The Lipkin–Meshkov–Glick model with 20 fermions: bounds from sums of squares

20 fermions occupy two 20-fold levels a distance 50 apart, in the multiplet of largest quasi-spin. They have the pair-scattering term −(S₊² + S₋²)/2. On the 21 states of S = 10, with [S_x, S_y] = iS_z,
H = −S_x² + S_y² + 50 S_z.
Bound the lowest eigenvalue E.

Bounds are rounded outwards (lower ones down, upper ones up). Gaps and percentages come from the printed numbers, unless stated otherwise.

A coherent state along the unit vector n has ⟨S_x²⟩ = 95 n_x² + 5, so ⟨H⟩ = −95 n_x² + 95 n_y² + 500 n_z. At n = (0, 0, −1), E ≤ −500.00. At the unrounded minimum the curvatures of ⟨H⟩/S are 31.00 and 69.00, so harmonic fluctuations would lower its −500.000 by (√69.00 − √31.00)²/4, to −501.875 (uncertified). With m the projection on the unrounded best n, the states m = 9 and 8 lie 50.0 and 100 above m = 10, and |⟨10|H|8⟩| ≈ 13.8. Mixing m ≥ 8 gives E ≤ −501.865, m ≥ 6 gives E ≤ −501.950 and m ≥ 2 gives E ≤ −501.953.

Berezin–Lieb. H is an integral over coherent-state projectors, which resolve the identity, of a function found by S_x → 11 n_x and S_x² → 11·11.5 n_x² − 5.5. So E is at least that function's minimum on the sphere. The function is −126.5 n_x² + 126.5 n_y² + 550 n_z. Adding 274.505 (n² − 1) and completing squares, E ≥ −274.505 − 275²/274.505 ≥ −550.01.

Real squares. Adding 2.4 times the Casimir S_x² + S_y² + S_z² = 110 gives H + 264 = 1.4 S_x² + 3.4 S_y² + 2.4 S_z² + 50 S_z. Completing each square, E ≥ −264 − 25²/2.4 ≥ −524.42. Equality would need the sharp values S_x = 0, S_y = 0 and S_z ≈ −10.4, against ΔS_x ΔS_y ≥ |⟨S_z⟩|/2 ≈ 5.2.

Complex squares are positive too, and bring in the commutators:
A = 1.39 S_x − 2.17 iS_y, A†A = 1.9321 S_x² + 4.7089 S_y² + 3.0163 S_z,
B = 2.39 S_z + 23.915, B†B = 5.7121 S_z² + 114.3137 S_z + 571.927225.
With 2.39 times the Casimir,
H + 262.9 = 1.39 S_x² + 3.39 S_y² + 2.39 S_z² + 50 S_z = A†A/1.39 + B†B/2.39 + r S_y² − 23.915²/2.39,
where r = 3.39 − 2.17²/1.39 ≈ 0.0023 > 0. So E ≥ −262.9 − 23.915²/2.39 ≥ −502.21.

Diagonalization gives E ≤ −501.95339, which is about 1.95 below the best coherent state's −500.000. Gaps are shares of that 1.95. The ground state's unrounded moments give ⟨A†A/1.39⟩ ≈ 0.031, ⟨B†B/2.39⟩ ≈ 0.21 and ⟨r S_y²⟩ ≈ 0.0077. The harmonic estimate is too high by 4.0%. The best sums of squares of polynomials of degree d in the spin give these bounds, beside the (uncertified) moments of their dual solutions. Each row has its own certificate, which isn't printed, so d = 1 can beat the rounded squares above.
d | operators | E ≥ | gap | ⟨S_x²⟩ | ⟨S_y²⟩ | ⟨S_z²⟩ | ⟨S_z⟩ | time
1 | 4 | −502.18580 | 12% | 7.75 | 3.19 | 99.05 | −9.95 | 40 ms
2 | 9 | −501.95340 | 0.00051% | 7.38 | 3.36 | 99.26 | −9.96 | 70 ms
exact | – | −501.95340 | – | 7.38 | 3.36 | 99.26 | −9.96 | –

For other spins, with the linear terms multiplied by S/10, the energy, that scale and each method's gap are below. The row S = 10 uses the figures above, and the others unrounded ones.
S | E ≤ | scale | Berezin–Lieb | real squares | d = 1 | d = 2
5/2 | −31.64 | 0.399 | 3030% | 1334% | 55% | ≤0.01%
5 | −125.91 | 0.914 | 2635% | 1206% | 25% | ≤0.01%
10 | −501.95 | 1.95 | 2464% | 1152% | 12% | 0.00051%
20 | −2004.03 | 4.04 | 2377% | 1123% | 5.8% | ≤0.01%
40 | −8008.21 | 8.21 | 2337% | 1110% | 2.9% | ≤0.01%